Is there a gap in a qubit chain with the moves 001 ↔ 100 and 101 ↔ 110?

Each site of an infinite chain has the states |0⟩, |1⟩, and H = Σhᵢ, where hᵢ acts on 3 consecutive sites as P₁ + P₂ + 2P₃, with orthogonal projectors on
P₁: 3|001⟩ − |100⟩
P₂: |101⟩ − |110⟩
P₃: |011⟩
Bound Δ, the infimum of the positive spectrum over all finite defects and domain walls between zero-energy states.

All bounds are rounded outwards (lower ones down, upper ones up). The percentage width comes from the printed bounds, as does the percentage after “at least”, which is rounded down.

The moves conserve the count N(1). Up to period 3, the repeating patterns on which no term acts are 0 and 1.

Upper bounds. H maps a finite defect in such patterns only to other shapes and positions of it, and any positive level among these is at least Δ (z is the Bloch phase per step, tried at ±1). A search of hundreds of defects for low levels gave these examples:
- …111 0 111… only hops, in steps of 1. On it 2H = 6 − z − z⁻¹. At z = 1 this is 2.
- …000 1 000… only hops, in steps of 2. On it 10H = 10 − 3z − 3z⁻¹. At z = 1 this is 2/5.
- …111 0000011 000… reaches more than 1000 shapes. Keeping 3, 10, 40, 200, 1000 of them, always adding the narrowest neighbour (widths up to 7, 7, 7, 9, 11), and minimizing ⟨H²⟩/⟨H⟩, which ignores zero modes, gives Δ ≤ 2.71, 0.312, 0.1795, 0.17409, 0.17350.

On 4 sites, h₁+h₂ splits the strings on which it acts into connected classes:
0001 0100 (and 1 more with this spectrum): [[9,−3], [−3,1]]/10, eigenvalues 0, 1
0011 1001 1010 1100: [[29,−3,0,0], [−3,10,0,−3], [0,0,5,−5], [0,−3,−5,6]]/10, characteristic polynomial 100x⁴ − 500x³ + 706x² − 298x + 1, eigenvalues 0.00338, 0.808, 1.24, 2.95
0101 0110: [[1,−1], [−1,5]]/2, characteristic polynomial x² − 3x + 1, eigenvalues (3 − √5)/2, (3 + √5)/2
0111: 2
1011 1101 1110: [[5,−1,0], [−1,2,−1], [0,−1,1]]/2, characteristic polynomial 4x³ − 16x² + 15x − 2, eigenvalues 0.159, 1.18, 2.66

On 5 sites, h₁+h₂+h₃ has these classes:
00001 00100 10000: [[9,−3,0], [−3,10,−3], [0,−3,1]]/10, eigenvalues 0, 7/10, 13/10
00010 01000: [[9,−3], [−3,1]]/10, eigenvalues 0, 1
00011 01001 01010 01100: [[29,−3,0,0], [−3,10,0,−3], [0,0,5,−5], [0,−3,−5,26]]/10, characteristic polynomial 50x⁴ − 350x³ + 793x² − 625x + 141, eigenvalues 0.379, 0.915, 2.75, 2.96
00101 00110 10001 10010 10100 11000: [[14,−5,−3,0,0,0], [−5,34,0,−3,0,0], [−3,0,10,0,−3,0], [0,−3,0,10,0,−3], [0,0,−3,0,6,−5], [0,0,0,−3,−5,6]]/10, characteristic polynomial (10x − 7)(10x − 13)(100x⁴ − 600x³ + 1011x² − 504x + 2), eigenvalues 0.00400, 7/10, 0.931, 13/10, …
00111 10011 10101 10110 11001 11010 11100: [[29,−3,0,0,0,0,0], [−3,30,0,0,−3,0,0], [0,0,10,−5,−5,0,0], [0,0,−5,30,0,−5,0], [0,−3,−5,0,15,0,−3], [0,0,0,−5,0,10,−5], [0,0,0,0,−3,−5,6]]/10, eigenvalues 0.151, 0.668, 1.17, 1.81, …
01011 01101 01110: [[5,−1,0], [−1,6,−1], [0,−1,5]]/2, eigenvalues 2, 5/2, 7/2
01111: 2
10111 11011 11101 11110: [[5,−1,0,0], [−1,6,−1,0], [0,−1,2,−1], [0,0,−1,1]]/2, characteristic polynomial 2x⁴ − 14x³ + 31x² − 23x + 3, eigenvalues 0.164, 1.20, 2.25, 3.39

Lower bounds. Let εₘ be the least nonzero level of m consecutive terms with open ends. Terms more than 2 apart commute, so their products are ≥ 0, and ‖h‖ ≤ 2. Squaring the block and adding its translates, as Knabe did, then gives Δ ≥ (mεₘ − 2² × 2)/(m − 2), which no length below makes positive. More flexibly, a semidefinite program makes Σᵢⱼhᵢhⱼ/(m − |i − j|) − γΣhᵢ/m + Y⊗1 − 1⊗Y ≥ 0 on the block, where Y acts on the excited states of m − 1 terms, within each class of strings that they connect. Over all translates Y cancels and only distant products are missing, so H² ≥ γH and Δ ≥ γ.
m | largest matrix | εₘ ≥ | in the class of | unknowns in Y | γ | seconds
3 | 7 | 0.00400 | 00101 | 22 | 0.0930 | 0.06
4 | 13 | 0.00408 | 000011 | 80 | 0.155 | 0.08
5 | 24 | 0.00408 | 0000101 | 283 | 0.1708 | 0.1
6 | 46 | 0.00408 | 00000011 | 1015 | 0.17277 | 0.5
7 | 86 | 0.00408 | 000000101 | 3714 | 0.17323 | 9
8 | 166 | 0.00408 | 0000000011 | – | not run | 0.09
9 | 314 | 0.00408 | 00000000101 | – | not run | 0.3

What mattered at m = 6. Each version of that inequality is limited by a worst block state (uncertified), whose products at distance 0, 1, … add up to about the best γ, in units of its energy. With Y = 0 it has 46, 43, 10, 1, <1, ≈0% of its energy on successive terms, whereas Y forces equal shares.
version | % of its energy in the leading parts of h | products by distance | γ
Y = 0 | P₁: 51, P₃: 40, P₂: 9 | 1.400, −1.768, 0.104, 0.033, 0.003, 0.0004 | none
no products beyond distance 2 | P₂: 80, P₃: 15, P₁: 5 | 1.151, −1.083, 0.056 | 0.124
full | P₂: 82, P₃: 15, P₁: 3 | 1.148, −1.087, 0.085, 0.022, 0.004, 0.001 | 0.17277

So 0.17323 ≤ Δ ≤ 0.17350, a width of 0.16% of the upper bound. The level ε₉ ≤ 0.00409, with 46, 41, 12, 1, <1, ≈0, ≈0, ≈0, ≈0% of its energy on successive terms, lies at least 97% below Δ: the ends put it inside the bulk gap.